Choosing moments to bound the energy of a C₁₂H₁₂ hydrocarbon with one hexagon in the Pariser–Parr–Pople model

The molecule is C₁₂H₁₂, with the SMILES C=Cc1cccc(C=C)c1C=C. Its 12 carbons, numbered in that order, have one π orbital each, and the 12 bonds are 1–2–…–9, 10–11–12, 3–10 and 7–10. The Hamiltonian is H = −Σ tᵢⱼhᵢⱼ + U Σ nᵢ↑nᵢ↓ + Σ Vᵢⱼ(nᵢ − 1)(nⱼ − 1), where hᵢⱼ = Σσ (c†ᵢσ cⱼσ + h.c.) hops along a bond. The hopping tᵢⱼ is 2.6 eV on 1–2, 8–9 and 11–12, 2.2 eV on 2–3, 7–8 and 10–11, and 2.4 eV on the other bonds, with U = 11.26 eV. The geometry is idealized as flat, with bonds of 1.4 Å, regular rings, radial bonds from the rings and 120° angles in the chains; 1–2–3–10, 10–7–8–9 and 3–10–11–12 are trans. The last sum has each pair of atoms once. At r Å apart, Vᵢⱼ is Ohno's form U/√(1 + (Ur/14.4)²) rounded to 0.01 eV, which at the shortest distances gives 7.59 eV at 1.40 Å, 5.25 eV at 2.425 Å and 4.68 eV at 2.80 Å.

E₀ is the lowest energy of this finite lattice model with 12 π electrons. Which of 10 families of constraints raise a lower bound on it most?

Bounds are rounded outwards (lower ones down, upper ones up), and in the table of candidates, shares between 1.5% and 2% are rounded down. Unless stated otherwise, gaps and percentages come from the printed numbers.

The Hückel levels are ±5.4868, ±3.8358, ±3.4005, ±2.8652, ±1.6268 and ±1.4567 eV, so 12 free electrons close a shell below a gap of 2.9134 eV, at a total of −37.34 eV. With the interaction, the best determinant found gives E₀ ≤ −25.303 eV, and a Lanczos vector of spin 0 over 853,776 determinants gives E₀ ≤ −27.065 eV. Their difference, 1.762 eV, serves as the correlation energy.

A ground state makes the matrix ⟨A†B⟩ positive semidefinite for A, B in any list of operators, and has ⟨A†(Σnᵢ − 12)⟩ = 0, so the least ⟨H⟩ under these conditions is a lower bound. The first list has 1, cᵢσ, nᵢ, nᵢ↑nᵢ↓, cᵢ↑cᵢ↓, the spins Sᵢ and their adjoints. Averaging over spin rotations and particle–hole conjugation leaves 312 unknown moments, and the bound is −37.344 eV, which up to rounding is no better than dropping the interaction. No state has the optimal moments found. They make atom 2 empty, single and double with probabilities p₀ = 0.000, p₁ = 1.000 and p₂ = 0.000, for which Cauchy–Schwarz limits √(⟨h₁₂⟩² + ⟨h₂₃⟩²) to √(8p₁)(√p₀ + √p₂) = 0.00, yet they have √(1.848² + 0.749²) = 1.99.

At atom 3 the equations of motion are
  [c₃↑, H] = −2.2c₂↑ − 2.4c₄↑ − 2.4c₁₀↑ + 11.26n₃↓c₃↑ + φc₃↑,
  [n₃↓c₃↑, H] = 11.26n₃↓c₃↑ + φn₃↓c₃↑ − 2.2(n₃↓c₂↑ − S⁻₃c₂↓ + c†₂↓c₃↑c₃↓) − 2.4(n₃↓c₄↑ − S⁻₃c₄↓ + c†₄↓c₃↑c₃↓) − 2.4(n₃↓c₁₀↑ − S⁻₃c₁₀↓ + c†₁₀↓c₃↑c₃↓),
where φ = 7.59(n₂ − 1) + 7.59(n₄ − 1) + 7.59(n₁₀ − 1) + 5.25(n₁ − 1) + … is the potential of the other atoms.
They suggest some of these 10 candidates, each taken together with adjoints, spin-rotated images and i ↔ j:
- Hubbard operators: nᵢ↓cᵢ↑ on the 12 atoms
- bond hops: c†ᵢσ cⱼσ′ on the 12 bonds
- bond pairs: cᵢσ cⱼσ′ on the 12 bonds
- spin-dressed electrons: Sᶻᵢcⱼ↑ + S⁻ᵢcⱼ↓ on the 12 bonds
- charge-dressed electrons: nᵢcⱼ↑ on the 12 bonds
- assisted hops: Σσ (nᵢ,−σ − ½)c†ᵢσ cⱼσ on the 12 bonds
- spin-dressed Hubbard operators: Sᶻᵢ(nⱼ↓ − ½)cⱼ↑ + S⁻ᵢ(nⱼ↑ − ½)cⱼ↓ on the 12 bonds
- distant spin dressings: Sᶻᵢcₖ↑ + S⁻ᵢcₖ↓ on the 15 pairs i, k two bonds apart
- distant charge dressings: nᵢcₖ↑ on the 15 pairs i, k two bonds apart
- two-site density matrices: ρ ⪰ 0 on the 12 bonds

Each round tries every candidate left. The table gives the share of the remaining gap that it closes, and the best is kept. A row ends when its family is kept. We stop after six rounds. Figures for sets whose bounds aren't printed use unrounded values.

candidate | round 1 | round 2 | round 3 | round 4 | round 5 | round 6
Hubbard operators | 57% | 8% | 6% | 3% | 18%
bond hops | 87%
bond pairs | 36% | 3% | 19%
spin-dressed electrons | 0% | 12%
charge-dressed electrons | 49% | 9% | 16% | 25%
assisted hops | 35% | 11% | 13% | 9% | 8% | 11%
spin-dressed Hubbard operators | 0% | 0% | 0.4% | 1% | 1% | 4%
distant spin dressings | 0% | 1% | 0.2% | 1% | 5% | 9%
distant charge dressings | 0% | 0% | 5% | 7% | 1.7% | 23%
two-site density matrices | 30% | 3% | 13% | 1% | 1% | 1%

round | added | moments | largest block | seconds for the kept set | E₀ ≥ | gap/correlation energy
1 | bond hops | 681 | 25 | 0.7 | −28.388 | 75%
2 | spin-dressed electrons | 915 | 36 | 0.8 | −28.228 | 66%
3 | bond pairs | 1017 | 36 | 1.2 | −28.002 | 53%
4 | charge-dressed electrons | 1443 | 60 | 2.5 | −27.764 | 40%
5 | Hubbard operators | 1767 | 72 | 3.1 | −27.641 | 33%
6 | distant charge dressings | 2688 | 102 | 9.1 | −27.508 | 25%

The bond pairs work together with the spin-dressed electrons: they raise the bound by 0.037 eV in round 2, but by 0.226 eV in round 3. Once the bond hops are in, the gain from Hubbard operators falls from 5.849 eV to 0.102 eV. Leaving one family out of the final set multiplies its gap by 1.79 (bond hops), 1.52 (spin-dressed electrons), 1.11 (bond pairs), 1.85 (charge-dressed electrons), 1.55 (Hubbard operators) and 1.30 (distant charge dressings).

Here are some uncertified moments of the optima found, beside the trial state's. Some spin correlations are left out.

moment | round 1 | round 2 | round 6 | trial state
⟨n₁↑n₁↓⟩ | 0.158 | 0.159 | 0.164 | 0.168
⟨n₂↑n₂↓⟩ | 0.180 | 0.181 | 0.182 | 0.182
⟨n₃↑n₃↓⟩ | 0.192 | 0.199 | 0.206 | 0.208
⟨n₄↑n₄↓⟩ | 0.181 | 0.187 | 0.191 | 0.201
⟨n₅↑n₅↓⟩ | 0.182 | 0.186 | 0.191 | 0.201
⟨h₁₂⟩ | 1.711 | 1.731 | 1.759 | 1.794
⟨h₂₃⟩ | 0.774 | 0.740 | 0.666 | 0.603
⟨h₃₄⟩ | 1.248 | 1.229 | 1.220 | 1.232
⟨h₃,₁₀⟩ | 1.191 | 1.157 | 1.146 | 1.167
⟨h₄₅⟩ | 1.286 | 1.278 | 1.259 | 1.275
⟨S₁·S₂⟩ | – | −0.421 | −0.440 | −0.451
⟨S₂·S₃⟩ | – | −0.075 | −0.072 | −0.054
⟨S₃·S₄⟩ | – | −0.195 | −0.214 | −0.206
⟨S₃·S₁₀⟩ | – | −0.166 | −0.186 | −0.185

The mean occupations per one-electron orbital, each rounded on its own, are:

level | round 1 | round 2 | round 6 | trial state
−5.4868 | 1.979 | 1.975 | 1.979 | 1.983
−3.8358 | 1.983 | 1.971 | 1.963 | 1.956
−3.4005 | 1.982 | 1.968 | 1.958 | 1.955
−2.8652 | 1.958 | 1.954 | 1.946 | 1.943
−1.6268 | 1.964 | 1.948 | 1.899 | 1.917
−1.4567 | 1.956 | 1.936 | 1.882 | 1.908
1.4567 | 0.044 | 0.064 | 0.118 | 0.092
1.6268 | 0.036 | 0.052 | 0.102 | 0.083
2.8652 | 0.042 | 0.046 | 0.055 | 0.057
3.4005 | 0.018 | 0.032 | 0.042 | 0.045
3.8358 | 0.017 | 0.029 | 0.037 | 0.044
5.4868 | 0.021 | 0.025 | 0.021 | 0.017

With the multipliers checked in interval arithmetic, the families kept give −27.508 ≤ E₀ ≤ −27.065 eV.